Bounds on the charge gap of an acyclic C₁₂H₁₄ non-Kekulé diradical in the Hubbard model

The molecule is C₁₂H₁₄, with the SMILES [CH2]C([CH2])=CC=CC=C(C=C)C=C. Its 12 carbons, numbered in that order, have one π orbital each, and the 11 bonds are 1–2–3, 4–5–…–10, 11–12, 2–4 and 8–11. The Hamiltonian is H = −t Σ hᵢⱼ + U Σ nᵢ↑nᵢ↓, where hᵢⱼ = Σσ (c†ᵢσ cⱼσ + h.c.) hops along a bond. Here t = 1 and U = 2, so energies are in units of t.

E(N) is the lowest energy of this finite lattice model with N π electrons and any spin. We bound Δ = E(13) + E(11) − 2E(12), the model's ionization energy less its electron affinity.

Bounds are rounded outwards (lower ones down, upper ones up). Differences and percentages come from the printed numbers.

The Hückel levels are ±2.0647, ±1.8750, ±1.3481, ±1, ±0.6355 and 0 (twice), so 12 free electrons leave an open shell, with two in the two orbitals at 0. The graph is bipartite, so particle–hole symmetry gives E(13) = E(11) + 2.

energy | N = 11 | N = 12 | N = 13 | second difference
free electrons | −13.8466 | −13.8466 | −13.8466 | 0.0000
least interaction energy | 0 | 0 | 2 | 2
best determinant found (upper bounds) | −9.153 | −8.474 | −7.153 | 0.642
Lanczos vector (upper bounds) | −9.927 | −9.177 | −7.927 | 0.500

The Lanczos vectors have spins 1/2, 1 and 1/2. To prove Δ > 0, lower bounds on E(11) and E(13) must add up to more than 2×(−9.177) = −18.354. For each N we minimize ⟨H⟩ over moments for which ⟨A†B⟩ is a positive semidefinite matrix and ⟨A†(Σnᵢ − N)⟩ = 0, averaging over the four permutations of the atoms that preserve H, and verify the dual solution in interval arithmetic. For N = 11 and 13 every multiplet has a member with total Sᶻ = ½, so that is fixed too. Rung 0 draws A and B from 1, cᵢσ, nᵢ, nᵢ↑nᵢ↓, cᵢ↑cᵢ↓ and the spins Sᵢ, and each later rung adds a family, all together with adjoints, spin-rotated images and i ↔ j.

rung | added | most moments | seconds | E(11) ≥ | E(12) ≥ | E(13) ≥ | Δ ≥ | Δ ≤
0 | – | 538 | 0.8 | −13.847 | −13.847 | −11.847 | −7.340 | 9.840
1 | nᵢ↓cᵢ↑ on the 12 atoms | 772 | 1.2 | −10.534 | −9.859 | −8.534 | −0.714 | 1.864
2 | Sᶻᵢcⱼ↑ + S⁻ᵢcⱼ↓ on the 11 bonds | 1519 | 5.9 | −10.202 | −9.463 | −8.202 | −0.050 | 1.072
3 | Sᶻᵢcₖ↑ + S⁻ᵢcₖ↓ on the 12 pairs i, k two bonds apart | 2779 | 29 | −10.089 | −9.353 | −8.089 | 0.176 | 0.852
4 | c†ᵢσ cⱼσ′ and cᵢσ cⱼσ′ on the 11 bonds | 3720 | 62 | −10.085 | −9.347 | −8.085 | 0.184 | 0.840

Rung 3 is the first to prove Δ > 0. By the last, 12 electrons are favoured over both 11 and 13 for every chemical potential between −9.177 + 10.085 = 0.908 and −8.085 + 9.177 = 1.092. The last brackets on the three energies are 0.158, 0.170 and 0.158 wide, which makes that on Δ 0.656 wide, or 131% of the trial states' |Δ|.

Rung 3 gives these bounds when it is told less about the sector.

rung 3 with | E(11) ≥ | E(12) ≥ | E(13) ≥ | Δ ≥ | Δ ≤
no condition on Sᶻ | −10.100 | −9.353 | −8.100 | 0.154 | 0.852
only ⟨Σnᵢ⟩ = N | −10.100 | −9.353 | −8.100 | 0.154 | 0.852

These are some of the last rung's uncertified moments, with the symmetry-averaged trial states' in brackets.

moment | N = 11 | N = 12 | N = 13
⟨n₁⟩ | 0.932 (0.965) | 1.000 (1.000) | 1.068 (1.035)
⟨n₂⟩ | 0.947 (0.973) | 1.000 (1.000) | 1.054 (1.027)
⟨n₄⟩ | 0.890 (0.868) | 1.000 (1.000) | 1.110 (1.132)
⟨n₅⟩ | 0.928 (0.940) | 1.000 (1.000) | 1.072 (1.060)
⟨n₆⟩ | 0.881 (0.846) | 1.000 (1.000) | 1.119 (1.154)
⟨n₇⟩ | 0.918 (0.929) | 1.000 (1.000) | 1.082 (1.071)
⟨n₈⟩ | 0.868 (0.836) | 1.000 (1.000) | 1.132 (1.164)
Σ⟨nᵢ↑nᵢ↓⟩ | 1.414 (1.536) | 1.783 (1.862) | 2.414 (2.536)

For other values of U rung 2 gives:

U | E(11) | E(12) | E(13) | Δ ≥ | trial Δ | Δ ≤
1 | [−11.772, −11.665] | [−11.406, −11.273] | [−10.772, −10.665] | 0.002 | 0.216 | 0.482
4 | [−8.118, −7.531] | [−6.787, −6.286] | [−4.118, −3.531] | 0.336 | 1.510 | 2.512
8 | [−6.073, −5.237] | [−4.099, −3.602] | [1.927, 2.763] | 3.058 | 4.730 | 5.724
16 | [−4.612, −3.726] | [−2.190, −1.878] | [11.388, 12.274] | 10.532 | 12.304 | 12.928